Two unequal rooms joined by three doors

The hard box 0 < x < 18, 0 < y < 9 has a thin hard wall at x = 10, open for 0 < y < 1, 2 < y < 4 and 8 < y < 9. Bound the lowest levels of the continuum −∇².

Bounds, including those on the lowest level's shift, are rounded outwards (lower ones down, upper ones up). Gaps, percentages and the shift come from the printed numbers.

Without the wall, the first levels are 5π²/324 = 0.1523 and 2π²/81 = 0.2437. With the doors shut, the first is 181π²/8100 = 0.22054301. At energy E, the mode sin qy with q = mπ/9 has κ = √(q² − E), and with unit value at the wall and zero at both ends, its slope drops there by D = κ(coth 10κ + coth 8κ).

Weinstein's method lowers the levels by relaxing ψ = 0 on the wall to the single condition ∫gψ dy = 0. Take g = 3 on (1, 1.25), 3 on (1.25, 1.75), 8 on (1.75, 2), 12 on (4, 4.25) and 3 on (4.25, 7.75), so that G = ∫g sin qy dy = [3 cos(q) + 5 cos(7q/4) − 8 cos(2q) + 12 cos(4q) − 9 cos(17q/4) − 3 cos(31q/4)]/q. At E = 0.216:

m | κ | D | G | G²/D ≤
1 | 0.3068437i | −4.5611 | 13.7647 | −41.53
2 | 0.5209 | 1.042 | −2.467 | 5.85
3 | 0.9384 | 1.877 | 1.253 | 0.84
4 | 1.3166 | 2.633 | 3.914 | 5.82
5 | 1.6823 | 3.365 | 3.257 | 3.16
6 | 2.042 | 4.084 | 1.223 | 0.37
7 | 2.399 | 4.798 | −6.099 | 7.76
8 | 2.7536 | 5.507 | −3.606 | 2.37
9 | 3.107 | 6.214 | −1.257 | 0.26
10 | 3.4596 | 6.919 | 1.396 | 0.29

The later terms add at most 7.19, for a total of at most −7.62. A negative total means that the constraint removes the one level below E, so λ₁ ≥ 0.216. From above, let ψ solve −∇²ψ = Eψ in each room. Across the doors it is piecewise linear, with 0 at the ends and 1 at 0.5, 5 at 2.5, 6 at 3, 6 at 3.5 and 1 at 8.5. Its transform is F = [4 sin(q/2) − 2 sin(q) − 10 sin(2q) + 8 sin(5q/2) + 2 sin(3q) + 12 sin(7q/2) − 12 sin(4q) − 2 sin(8q) + 4 sin(17q/2)]/q². At E = 0.218:

m | κ | D | F | F²D ≤
1 | 0.3100855i | −8.006 | 7.487 | −448.7
2 | 0.5190 | 1.038 | 6.918 | 49.7
3 | 0.9373 | 1.875 | 0.244 | 0.2
4 | 1.316 | 2.632 | −6.151 | 99.6
5 | 1.6817 | 3.363 | −4.411 | 65.5
6 | 2.0417 | 4.083 | 0.395 | 0.7
7 | 2.3984 | 4.797 | 4.762 | 108.8
8 | 2.753 | 5.506 | 2.695 | 40.0
9 | 3.1067 | 6.213 | 0.405 | 1.1
10 | 3.4593 | 6.919 | −1.554 | 16.8

The later terms add at most 52.2, for a total of at most −14.1. This has the sign of ∫|∇ψ|² − Eψ², so λ₁ ≤ 0.218. With several functions of each kind the sums become matrices, whose negative eigenvalues count the levels. The first row below starts afresh, with a constant g on each piece of wall and a single hat function in each door, and later rows subdivide these, most finely near the wall's tips.

functions g, ψ | λ₁ | λ₂ | λ₃ | λ₄ | λ₁'s gap/shift | time
2, 3 | 0.2145 to 0.2184 | 0.2664 to 0.2722 | 0.484 to 0.508 | 0.5747 to 0.5838 | 125% | 0.1 s
10, 9 | 0.21720 to 0.21766 | 0.2702 to 0.2710 | 0.5013 to 0.5036 | 0.5822 to 0.5830 | 15% | 0.2 s
20, 19 | 0.21737 to 0.21749 | 0.2705 to 0.2708 | 0.5021 to 0.5028 | 0.5825 to 0.5828 | 3.9% | 0.3 s
40, 43 | 0.217424 to 0.217435 | 0.2706 to 0.2707 | 0.5024 to 0.5025 | 0.5826 to 0.5827 | 0.35% | 0.6 s

The shift of λ₁ from the shut room is 0.003108 to 0.003120, and the table divides by the first. That is 4.6% of what removing the wall would give, with 44% of it open.